Contact forces on a line: energy bounds for ABCD with masses 2 : 1 : 1 : 4

Particles on a continuous line, at zero total momentum, have H = Σpᵢ²/2mᵢ − Σgᵢⱼ δ(xᵢ − xⱼ), with ħ = 1, masses m_A = 2, m_B = 1, m_C = 1 and m_D = 4, and couplings g_AB = 1, g_AC = 2, g_AD = 2, g_BC = −1, g_BD = 3 and g_CD = 1. Bound the bottom E of the spectrum of ABCD, and test its stability.

Bounds given as decimals are rounded outwards (lower ones down, upper ones up), and decimal values of ε down. Percentages come from the printed numbers.

Pairs. If the kinetic energy is shared out as Σaᵢⱼpᵢⱼ², with pᵢⱼ conjugate to xᵢ − xⱼ, each attractive pair contributes at least −g²/4a. With μ the reduced mass, the naive a = 1/(6μ) drops the pairs' overall motion, and Hall and Post's a = (mᵢ + mⱼ)/(2μΣm) does not. Their optimized version also mixes spectators' momenta into each pᵢⱼ (particles are numbered alphabetically). Percentages are gaps to the best upper bound, relative to its size.
The attractive pairs AB, AC, AD, BD and CD get a = (1/4, 1/4, 1/8, 5/24, 5/24) and E ≥ −1 − 4 − 8 − 54/5 − 6/5 = −25 (156%), or a = (9/32, 9/32, 9/32, 25/64, 25/64) and E ≥ −8/9 − 32/9 − 32/9 − 144/25 − 16/25 = −72/5 (48%). With p₁₂ = (p₁ − p₂)/2 + (11/49)p₃ + (5/49)p₄, p₁₃ = (p₁ − p₃)/2 + (7/23)p₂ + (41/138)p₄, p₁₄ = (p₁ − p₄)/2 − (1/4)p₂ − (1/26)p₃, p₂₄ = (p₂ − p₄)/2 − (23/72)p₁ − (1/3)p₃ and p₃₄ = (p₃ − p₄)/2 − (43/134)p₁ − (55/134)p₂, the shares can be a = (0.2061, 0.4922, 0.2974, 0.5297, 0.2306), rounded down, and E ≥ −11.939 (22%).

Orderings. Cut space into the orderings of the particles, and split each contact's g into shares y and y′ for the two orderings that meet there. In one ordering, give the particles numbers u that step up by y from left to right. Completing the squares |∂ᵢΨ + 2mᵢuᵢΨ|², with Σmu shifted to 0, absorbs those shares and leaves the energy ε = −2[Σmu² − (Σmu)²/Σm], so E ≥ min ε. One choice is y = g/2. Another is Barta's, 2mᵢuᵢ = −∂ᵢ ln ψ for ψ = exp(−Σκᵢⱼ|xᵢ − xⱼ|) with κ = μg, and then ε is ψ's local energy. Mirror images are counted together.
Here κ = 2/3 (AB), 4/3 (AC), 8/3 (AD), −1/2 (BC), 12/5 (BD) and 4/5 (CD).
ordering | ε for y = g/2 | 2mu from ψ | its ε
ABCD | −15/16 | −14/3, −37/30, 1/30, 88/15 | −10.508
ABDC | −59/4 | −14/3, −37/30, 64/15, 49/30 | −9.815
ACBD | −191/16 | −14/3, 31/30, −67/30, 88/15 | −12.775
ACDB | −13 | −14/3, 31/30, 16/15, 77/30 | −9.415
ADBC | −167/16 | −14/3, −8/15, 107/30, 49/30 | −13.175
ADCB | −63/16 | −14/3, −8/15, 79/30, 77/30 | −12.242
BACD | −159/16 | −77/30, −10/3, 1/30, 88/15 | −10.375
BADC | −27/4 | −77/30, −10/3, 64/15, 49/30 | −9.682
BCAD | −143/16 | −77/30, −79/30, −2/3, 88/15 | −11.175
BDAC | −239/16 | −77/30, −16/15, 2, 49/30 | −5.770
CABD | −327/16 | −49/30, −2, −67/30, 88/15 | −9.130
CBAD | −87/16 | −49/30, −107/30, −2/3, 88/15 | −12.108
Halving is limited by CABD, where u = (0, 1, 3/2, 3) and E ≥ −2[161/4 − (31/2)²/8] = −327/16 (110%). Barta's choice is limited by ADBC, and gives E ≥ −13.175 (35%).

Best shares. Maximizing min ε, with y + y′ ≥ g at each contact, is a convex problem, whose solution is rounded here. The last column compares its multipliers with the orderings' probabilities in the best one-term trial state, each rounded so that they add up to 1.
ordering | y | ε | probability
ABCD | 0.559, 0.526, 0.76 | −9.854 | 0.025 / 0.027
ABDC | 0.244, 1.395, 0.24 | −9.840 | 0.090 / 0.086
ACBD | 1.494, −1.526, 1.667 | −9.844 | 0.047 / 0.038
ACDB | 1.458, −0.184, 1.333 | −9.849 | 0.081 / 0.079
ADBC | 0.977, 1.605, −0.934 | −9.845 | 0.123 / 0.101
ADCB | 1.066, 1.184, −0.066 | −9.842 | 0.071 / 0.065
BACD | 0.441, 0.959, 0.563 | −9.851 | 0.044 / 0.043
BADC | 0.756, 1.191, 0.437 | −9.851 | 0.133 / 0.138
BCAD | −0.167, 1.041, 0.934 | −9.845 | 0.054 / 0.050
BDAC | 1.442, 0.809, 0.542 | −9.845 | 0.159 / 0.198
CABD | 0.506, −0.191, 1.558 | −9.844 | 0.084 / 0.096
CBAD | −0.833, 1.191, 1.023 | −9.849 | 0.089 / 0.079
So E ≥ −9.854, and with six decimals in y, E ≥ −9.846 (0.94%, 0.08 s).

Upper bounds. The state exp(−Σ c × gap between neighbours) is continuous if each rate c depends only on the two groups that the gap separates, and an ordering then has weight Π1/c, as does its mirror image.
Barta's ψ has c = 14/3 (A|BCD), 77/30 (B|ACD), 49/30 (C|ABD), 88/15 (D|ABC), 59/10 (AB|CD), 109/30 (AC|BD) and 26/5 (AD|BC), and the weighted mean of its unrounded ε gives E ≤ −9.557. Rates (4.5, 2.8, 1.8, 5.8, 5.9, 4.1, 5) give −9.691, and a sum of six such terms gives −9.754 (4.7 s).

Result. The same method bounds the fragments, whose energies are the break-up thresholds. For the whole cluster, −9.846 ≤ E ≤ −9.754. The thresholds obey E(ABD) ≥ −7.919, E(ACD) ≥ −5.497, E(BD) + E(AC) ≥ −4.934 and E(BCD) ≥ −3.637, and the rest are no lower than the last, so ABCD is stable by at least 1.8.